Counting the bound states of the well e^(−r) + 4r²e^(−3r)

In the continuum in three dimensions, H = −∇² + V(r) (ħ = 1, mass ½), with V(r) = −120(e^(−r) + 4r²e^(−3r)). For E = 0, −20 and −50, limit the number N(ℓ) of levels below E with angular momentum ℓ, and the total Σ(2ℓ + 1)N(ℓ).

Limits and their constants are rounded outwards to the digits shown (lower ones down, upper ones up), before being turned into whole counts. The tables' limits and the percentages come from the printed numbers.

In t = ln r, N(ℓ) counts the levels of −d²/dt² − q below −λ², where λ = ℓ + ½ and q = r²(E − V). At E = 0, q = 120r²e^(−r) + 480r⁴e^(−3r), which peaks at r ≈ 1.6. As q ≤ 87.96 ≤ 9.5², only ℓ ≤ 8 can count (Hardy). Each nodal interval needs its own share of ∫q₊^p dt, where q₊ = max(q, 0) (Bargmann for p = 1, otherwise Glaser–Martin–Grosse–Thirring):
∫q₊ dt = 1400/9 ≈ 155.56, times 1/2, gives N ≤ 77.78/λ
∫q₊² dt = 766775/81 ≈ 9466.4, times 3/16, gives N ≤ 1775/λ³
∫q₊⁴ dt ≈ 5.1102×10⁷, times 945/8192, gives N ≤ 5895000/λ⁷
∫√q₊ dt ≈ 24.478, times 2/π, gives N ≤ 15.59, as V is monotonic (Calogero–Cohn)
Solvable wells in t, with y ∝ r^b, give both limits. Pöschl and Teller's c + Ay/(1 + y)² has ⌈(√(A + b²/4) − 2√(λ² − c))/b − ½⌉ levels. A negative count means none. Interval arithmetic proves:
(a) Aimed at ℓ = 6, y = (r/1.6)^(3/2) allows q ≥ −56.18 + 560y/(1 + y)², so N ≥ ⌈15.284 − 4√(λ² + 56.18)/3⌉.
(b) Aimed at ℓ = 0, y = (r/1.5)² allows q ≥ −9.76 + 360y/(1 + y)², so N ≥ ⌈9.000 − √(λ² + 9.76)⌉.
(c) Aimed at ℓ = 6, y = (r/1.6)^(5/2) allows q ≤ 12.46 + 324y/(1 + y)², so N ≤ ⌈6.718 − 4√(λ² − 12.46)/5⌉ for λ² > 12.46.
(d) Aimed at ℓ = 0, y = (r/1.6)² allows q ≤ 360y/(1 + y)², so N ≤ ⌈9.000 − λ⌉.
The table has the three integral limits that depend on λ, which are to be rounded down, and the lettered ones, which are to be rounded up. Then come the range that all the limits prove, Calogero and Cohn's included, and the true N from a validated node count.
ℓ | p=1 | p=2 | p=4 | (a) | (b) | (c) | (d) | proved | N
0 | 155.6 | 14200 | 755000000 | 5.26 | 5.83 | none | 8.50 | 6–9 | 8
1 | 51.9 | 526 | 346000 | 5.09 | 5.53 | none | 7.50 | 6–8 | 7
2 | 31.2 | 114 | 9660 | 4.74 | 4.99 | none | 6.50 | 5–7 | 6
3 | 22.3 | 41.4 | 917 | 4.25 | 4.30 | none | 5.50 | 5–6 | 5
4 | 17.3 | 19.5 | 158 | 3.62 | 3.52 | 4.49 | 4.50 | 4–5 | 4
5 | 14.2 | 10.7 | 38.8 | 2.88 | 2.67 | 3.35 | 3.50 | 3–4 | 4
6 | 11.97 | 6.47 | 12.1 | 2.05 | 1.78 | 2.36 | 2.50 | 3 | 3
7 | 10.4 | 4.21 | 4.42 | 1.14 | 0.87 | 1.43 | 1.50 | 2 | 2
8 | 9.16 | 2.90 | 1.84 | 0.17 | −0.06 | 0.54 | 0.50 | 1 | 1
The total, 260, is bracketed by 6 + 18 + 25 + 35 + 36 + 33 + 39 + 30 + 17 = 239 and 9 + 24 + 35 + 42 + 45 + 44 + 39 + 30 + 17 = 285. For ℓ ≤ 8, Bargmann alone allows 1370, and all the integrals 640. Numerically, as λ rises from ½, N drops at λ ≈ 0.556, 1.937, 3.224, 4.438, 5.595, 6.709, 7.794 and 8.862. These have Σλ ≈ 39.115 and Σλ³ ≈ 1774.9, which are 50% and 99.99% of their Lieb–Thirring limits, 77.78 and 1775.

At E = −20, q = 20r²(−1 + 6e^(−r) + 24r²e^(−3r)), which peaks at r ≈ 1.2 and vanishes at 2.04. As q ≤ 50.5 ≤ 7.5², only ℓ ≤ 6 can count. The integrals are about 61.498, 2151.7, 3863000 and 12.981, so N ≤ 30.75/λ, 403.5/λ³, 445700/λ⁷ and 8.27.
Morse's c + A(2y − y²) has ⌈(√A − √(λ² − c))/|b| − ½⌉ levels.
(a) Aimed at ℓ = 4, y = (r/1.2)^(5/4) allows q ≥ −17.08 + 66(2y − y²), so N ≥ ⌈5.999 − 4√(λ² + 17.08)/5⌉.
(b) Aimed at ℓ = 0, y = (r/1.2)^(3/2) allows q ≥ −4.09 + 50(2y − y²), so N ≥ ⌈4.214 − 2√(λ² + 4.09)/3⌉.
(c) Aimed at ℓ = 4, y = (r/1.1)³ allows q ≤ 5.28 + 188y/(1 + y)², so N ≤ ⌈4.098 − 2√(λ² − 5.28)/3⌉ for λ² > 5.28.
(d) Aimed at ℓ = 0, y = (r/0.97)^(5/2) allows q ≤ 0.16 + 228y/(1 + y)², so N ≤ ⌈5.561 − 4√(λ² − 0.16)/5⌉.
ℓ | p=1 | p=2 | p=4 | (a) | (b) | (c) | (d) | proved | N
0 | 61.5 | 3230 | 57100000 | 2.66 | 2.82 | none | 5.33 | 3–6 | 4
1 | 20.5 | 120 | 26100 | 2.48 | 2.53 | none | 4.41 | 3–5 | 3
2 | 12.3 | 25.9 | 731 | 2.13 | 2.07 | 3.45 | 3.59 | 3–4 | 3
3 | 8.79 | 9.42 | 69.3 | 1.66 | 1.51 | 2.34 | 2.78 | 2–3 | 2
4 | 6.84 | 4.43 | 11.93 | 1.11 | 0.92 | 1.52 | 1.98 | 2 | 2
5 | 5.60 | 2.43 | 2.93 | 0.49 | 0.30 | 0.77 | 1.18 | 1 | 1
6 | 4.74 | 1.47 | 0.91 | −0.17 | −0.33 | 0.05 | 0.38 | 0 | 0
The total, 71, is bracketed by 3 + 9 + 15 + 14 + 18 + 11 = 70 and 6 + 15 + 20 + 21 + 18 + 11 = 91.

At E = −50, q = 10r²(−5 + 12e^(−r) + 48r²e^(−3r)), which peaks at r ≈ 0.84 and vanishes at 1.28. As q ≤ 20.51 ≤ 5.5², only ℓ ≤ 4 can count. The integrals are about 21.9801, 305.02, 89027 and 7.5148, so N ≤ 10.991/λ, 57.20/λ³, 10270/λ⁷ and 4.79.
(a) Aimed at ℓ = 3, y = (r/0.84)^(3/2) allows q ≥ −7.62 + 28(2y − y²), so N ≥ ⌈3.027 − 2√(λ² + 7.62)/3⌉.
(b) Aimed at ℓ = 0, y = (r/0.84)² allows q ≥ 20(2y − y²), so N ≥ ⌈1.736 − λ/2⌉.
(c) Aimed at ℓ = 3, y = (r/0.81)⁴ allows q ≤ 5.86 + 60y/(1 + y)², so N ≤ ⌈1.500 − √(λ² − 5.86)/2⌉ for λ² > 5.86.
(d) Aimed at ℓ = 0, y = (r/0.76)^(5/2) allows q ≤ 0.11 + 84y/(1 + y)², so N ≤ ⌈3.200 − 4√(λ² − 0.11)/5⌉.
ℓ | p=1 | p=2 | p=4 | (a) | (b) | (c) | (d) | proved | N
0 | 21.99 | 458 | 1320000 | 1.15 | 1.48 | none | 2.91 | 2–3 | 2
1 | 7.33 | 16.95 | 602 | 0.93 | 0.98 | none | 2.03 | 1–3 | 2
2 | 4.40 | 3.67 | 16.9 | 0.54 | 0.48 | 1.19 | 1.22 | 1–2 | 1
3 | 3.15 | 1.34 | 1.60 | 0.05 | −0.02 | 0.24 | 0.42 | 1 | 1
4 | 2.45 | 0.63 | 0.28 | −0.50 | −0.52 | −0.39 | −0.39 | 0 | 0
The total, 20, is bracketed by 2 + 3 + 5 + 7 = 17 and 3 + 9 + 10 + 7 = 29.